The spectral gap from a supersymmetric partner

(a) On the line let W = x³ − (1/2)x|x| + x/2 and H₋ = −d²/dx² + W² − W′. Its gap Δ is the slowest relaxation rate of the diffusion dX = −2W(X)dt + √2·dB. Bound Δ.
(b) As in (a), with W = x³ − (1/2)x|x| + 3x/2.

Bounds are rounded outwards (lower ones down, upper ones up). Percentages come from the rounded numbers as printed.

(a) With Q = d/dx + W, H₋ = Q†Q annihilates the normalizable exp(−∫W). QQ† has the same spectrum without that zero, so Δ is the lowest level of H = QQ† = −d²/dx² + V, with V = W² + W′. V and its ground state are even, so only x > 0 is written. For x > 0, V = x⁶ − x⁵ + 5x⁴/4 − x³/2 + 13x²/4 − x + 1/2.

As H = H₋ + 2W′ and
  2W′ − 5/6 = 6x² − 2x + 1/6 = 6(x − 1/6)² ≥ 0
the Bakry–Émery bound is Δ ≥ 5/6 > 0.83.

For real w(x), integrating ‖ψ′ + wψ‖² by parts gives H = A†A + U, with A = d/dx + w and U = V + w′ − w² (w(0) = 0 leaves no boundary term). As A†A ≥ 0, Δ ≥ inf U, and a number lies under U if the difference can be written with no negative term.

With w = ax, U = x⁶ − x⁵ + 5x⁴/4 − x³/2 + (13/4 − a²)x² − x + a + 1/2, and inf U is largest near a = 1.60. For w = 3x/2,
  w′ = 3/2 and w² = 9x²/4
  U = x⁶ − x⁵ + 5x⁴/4 − x³/2 + x² − x + 2
  U − 111/64 = x⁶ − x⁵ + 5x⁴/4 − x³/2 + x² − x + 17/64 = (x − 1/2)²(x⁴ + 3x²/4 + x/4 + 17/16) + x⁴/4 ≥ 0
so Δ ≥ 111/64 > 1.73.

No orthogonality is needed for an upper bound on the partner. The state ψ = e^(−a²x²/2) has ⟨xⁿ⁺²⟩/⟨xⁿ⟩ = (n + 1)/(2a²) and ⟨x⟩ = 1/(√π·a), and kinetic energy a²/2. So ⟨H⟩ = a²/2 + 15/(8a⁶) − 2/(√π·a⁵) + 15/(16a⁴) − 1/(2√π·a³) + 13/(8a²) − 1/(√π·a) + 1/2, which has a minimum near a = 1.44, and a = 3/2 gives Δ ≤ 9/8 + 40/243 − 64/(243√π) + 5/27 − 4/(27√π) + 13/18 − 2/(3√π) + 1/2 < 2.09.

So 1.73 ≤ Δ ≤ 2.09, a gap of 18% of Δ itself. Numerically (uncertified) Δ ≈ 2.055. On the same scale the lower bounds 0.83 and 1.73 miss it by 60% and 16%, and the upper by 1.7%.

(b) For x > 0, V = x⁶ − x⁵ + 13x⁴/4 − 3x³/2 + 21x²/4 − x + 3/2.

As H = H₋ + 2W′ and
  2W′ − 17/6 = 6x² − 2x + 1/6 = 6(x − 1/6)² ≥ 0
the Bakry–Émery bound is Δ ≥ 17/6 > 2.833.

With w = ax, U = x⁶ − x⁵ + 13x⁴/4 − 3x³/2 + (21/4 − a²)x² − x + a + 3/2, and inf U is largest near a = 2.13. For w = 2x,
  w′ = 2 and w² = 4x²
  U = x⁶ − x⁵ + 13x⁴/4 − 3x³/2 + 5x²/4 − x + 7/2
  U − 13/4 = (x − 1/2)²[x²(x − 1)² + 1] + 2x⁵ ≥ 0
so Δ ≥ 13/4 = 3.25.

With w = bx³ + ax, U = (1 − b²)x⁶ − x⁵ + (13/4 − 2ab)x⁴ − 3x³/2 + (−a² + 3b + 21/4)x² − x + a + 3/2, and inf U is largest near a = 2.22 and b = 0.604. For w = 59x³/100 + 111x/50,
  w′ = 177x²/100 + 111/50 and w² = 3481x⁶/10000 + 6549x⁴/2500 + 12321x²/2500
  U = 6519x⁶/10000 − x⁵ + 394x⁴/625 − 3x³/2 + 5229x²/2500 − x + 93/25
  U − 57/16 = (x − 1)²[x(x − 1/3)²(6519x/10000 + 923/1250) + (14759/15000)(x − 2/5)² + 4523x/225000 + 53/750000] + 11x⁴/500 + 47x³/5000 ≥ 0
so Δ ≥ 57/16 > 3.562.

With w = kx³ + bx² + ax, U = (1 − k²)x⁶ − (2bk + 1)x⁵ + (−2ak − b² + 13/4)x⁴ − (2ab + 3/2)x³ + (−a² + 3k + 21/4)x² + (2b − 1)x + a + 3/2, and inf U is largest near a = 2.14, b = 0.216 and k = 0.423. For w = 21x³/50 + 21x²/100 + 107x/50,
  w′ = 63x²/50 + 21x/50 + 107/50 and w² = 441x⁶/2500 + 441x⁵/2500 + 18417x⁴/10000 + 2247x³/2500 + 11449x²/2500
  U = 2059x⁶/2500 − 2941x⁵/2500 + 14083x⁴/10000 − 5997x³/2500 + 2413x²/1250 − 29x/50 + 91/25
  U − 179/50 = (x − 5/6)²[(35643/31250)(x − 30/109)² + 2059x⁴/2500 + 368x³/1875 + 249x²/31250] + 1399x⁴/93750 + 2357x³/337500 ≥ 0
so Δ ≥ 179/50 = 3.58.

The state ψ = e^(−a²x²/2) has ⟨xⁿ⁺²⟩/⟨xⁿ⟩ = (n + 1)/(2a²) and ⟨x⟩ = 1/(√π·a), and kinetic energy a²/2. So ⟨H⟩ = a²/2 + 15/(8a⁶) − 2/(√π·a⁵) + 39/(16a⁴) − 3/(2√π·a³) + 21/(8a²) − 1/(√π·a) + 3/2, which has a minimum near a = 1.62, and a = 5/3 gives Δ ≤ 25/18 + 2187/25000 − 486/(3125√π) + 3159/10000 − 81/(250√π) + 189/200 − 3/(5√π) + 3/2 < 3.629.

So 3.580 ≤ Δ ≤ 3.629, a gap of 1.4% of Δ itself. Numerically (uncertified) Δ ≈ 3.6036. On the same scale the lower bounds 2.833, 3.250, 3.562 and 3.580 miss it by 21%, 9.8%, 1.2% and 0.65%, and the upper by 0.70%.